How low can the lattice energy of rigid-ion RbNbN₂ be, over all crystal structures?

Ions are modelled as classical hard spheres with central point charges: Rb⁺ of radius 1.5 Å, Nb⁵⁺ of radius 0.65 Å and N³⁻ of radius 1.45 Å. Two ions that don't overlap have the energy Z_i Z_j/r, with r in Å, so the unit is e²/(4πε₀ Å), about 14.4 eV. The radii only define a model, which needn't reproduce a real compound. Bound E₀, the infimum of the Ewald energy per formula unit over all periodic arrangements with the composition RbNbN₂, at any density and with any cell.

Bounds are rounded outwards (lower ones down, upper ones up). Gaps come from the printed bounds.

Onsager spreads each charge over its ion's surface. By Newton's theorem no pair energy changes, and the total with the self-energies Z²/(2R) is a nonnegative field energy. So E₀ ≥ −(1/1.5 + 25/0.65 + 18/1.45)/2 ≈ −(0.6667 + 38.4615 + 12.4138)/2 ≥ −25.78. Shells of like sign may overlap, since that only lowers their repulsion. So the cations' shells can grow by δ if the anions' shrink by δ. The best δ solves 1/(1.5 + δ)² + 25/(0.65 + δ)² = 18/(1.45 − δ)², and δ = 0.49 gives E₀ ≥ −(1/1.99 + 25/1.14 + 18/0.96)/2 ≈ −(0.5025 + 21.9298 + 18.75)/2 ≥ −20.60.

The contact distances are Rb–Rb 3, Rb–Nb 2.15, Rb–N 2.95, Nb–Nb 1.3, Nb–N 2.1, N–N 2.9, and the radius ratios are 1.03 and 0.45. Each structure type (or its antitype) below has its free parameters tuned within a range and is shrunk until ions touch. Only the nearest shells are listed.
type | N around Rb | N around Nb | touching, to 0.5% | volume (Å³) | E, at most
α-NaFeO₂ (c/a = 6.8) | 6 at 2.96, 6 at 4.28 | 6 at 2.12, 6 at 3.75 | Rb–N, N–N | 58.1 | −16.51
chalcopyrite (c/a = 1.5) | 4 at 2.95, 4 at 4.15 | 4 at 2.31, 4 at 4.53 | Rb–N | 103 | −14.39
γ-LiFeO₂ (c/a = 1.81) | 4 at 2.95, 2 at 3.15 | 2 at 2.10, 4 at 2.95 | Rb–N, Nb–N | 88.5 | −14.36
The first is R-3m (hexagonal axes) with a = 3.093 and c/a = 6.8, Rb at (0, 0, 0), Nb at (0, 0, 1/2), N at (0, 0, 0.221).
The α-NaFeO₂ type lies 4.09 above the better smearing bound. Overlapping shells account (from unrounded values) for 1.2% (Rb–Rb), and field energy for the rest.

More generally, replace each pair energy by a smooth h_ij(r) that is no larger beyond contact. If the matrix of Fourier transforms ĥ_ij(k) is positive semidefinite, the sum of h over all pairs and self-pairs is a sum of squares over k, so E₀ ≥ −[h_RbRb(0) + h_NbNb(0) + 2h_NN(0)]/2. A semidefinite program takes h_ij as a Gaussian-smoothed pair energy plus a polynomial in r² times a Gaussian, and interval arithmetic verifies it. Its dual is the relaxed optimum, a set of neighbour shells (uncertified, and counted only above 0.02 neighbours) that no crystal need have. Gaps are relative to the best lattice energy found.
method | N touching Rb | N touching Nb | h_RbRb(0), h_NbNb(0), h_NN(0) | lower bound | gap | seconds (per Gaussian width)
ionic radii | – | – | 0.667, 38.462, 6.207 | −25.78 | 56% | –
shifted radii | – | – | 0.503, 21.930, 9.375 | −20.60 | 25% | –
degree 3 | 1.12 | 9.05 | 0.448, 17.288, 9.601 | −18.47 | 12% | 0.8
degree 7 | 1.35 | 7.69 | 0.427, 16.558, 9.316 | −17.81 | 7.9% | 1.5
degree 15 | 1.28 | 7.57 | 0.423, 16.624, 9.234 | −17.76 | 7.6% | 2.8
degree 23 | 1.28 | 7.57 | 0.423, 16.625, 9.232 | −17.76 | 7.6% | 3.5
So −17.76 ≤ E₀ ≤ −16.51.

nearest shells | relaxed optimum | α-NaFeO₂ type
Rb around Rb | 6.9 at 7.29, 0.67 at 12.35 | 6 at 3.09, 6 at 5.36
Nb around Rb | 1.79 at 4.13, 2.63 at 6.39 | 6 at 3.93, 6 at 5.00
N around Rb | 1.28 at 2.95, 1.57 at 4.61 | 6 at 2.96, 6 at 4.28
Nb around Nb | 12.6 at 3.29, 1.08 at 4.07 | 6 at 3.09, 6 at 5.36
N around Nb | 7.57 at 2.10, 12.7 at 3.68 | 6 at 2.12, 6 at 3.75
N around N | 12.2 at 2.90, 10.5 at 4.34 | 3 at 2.90, 6 at 3.09
Without the hard cores between like charges, the bound falls to −18.39, and the optimum has N–N pairs at 2.53.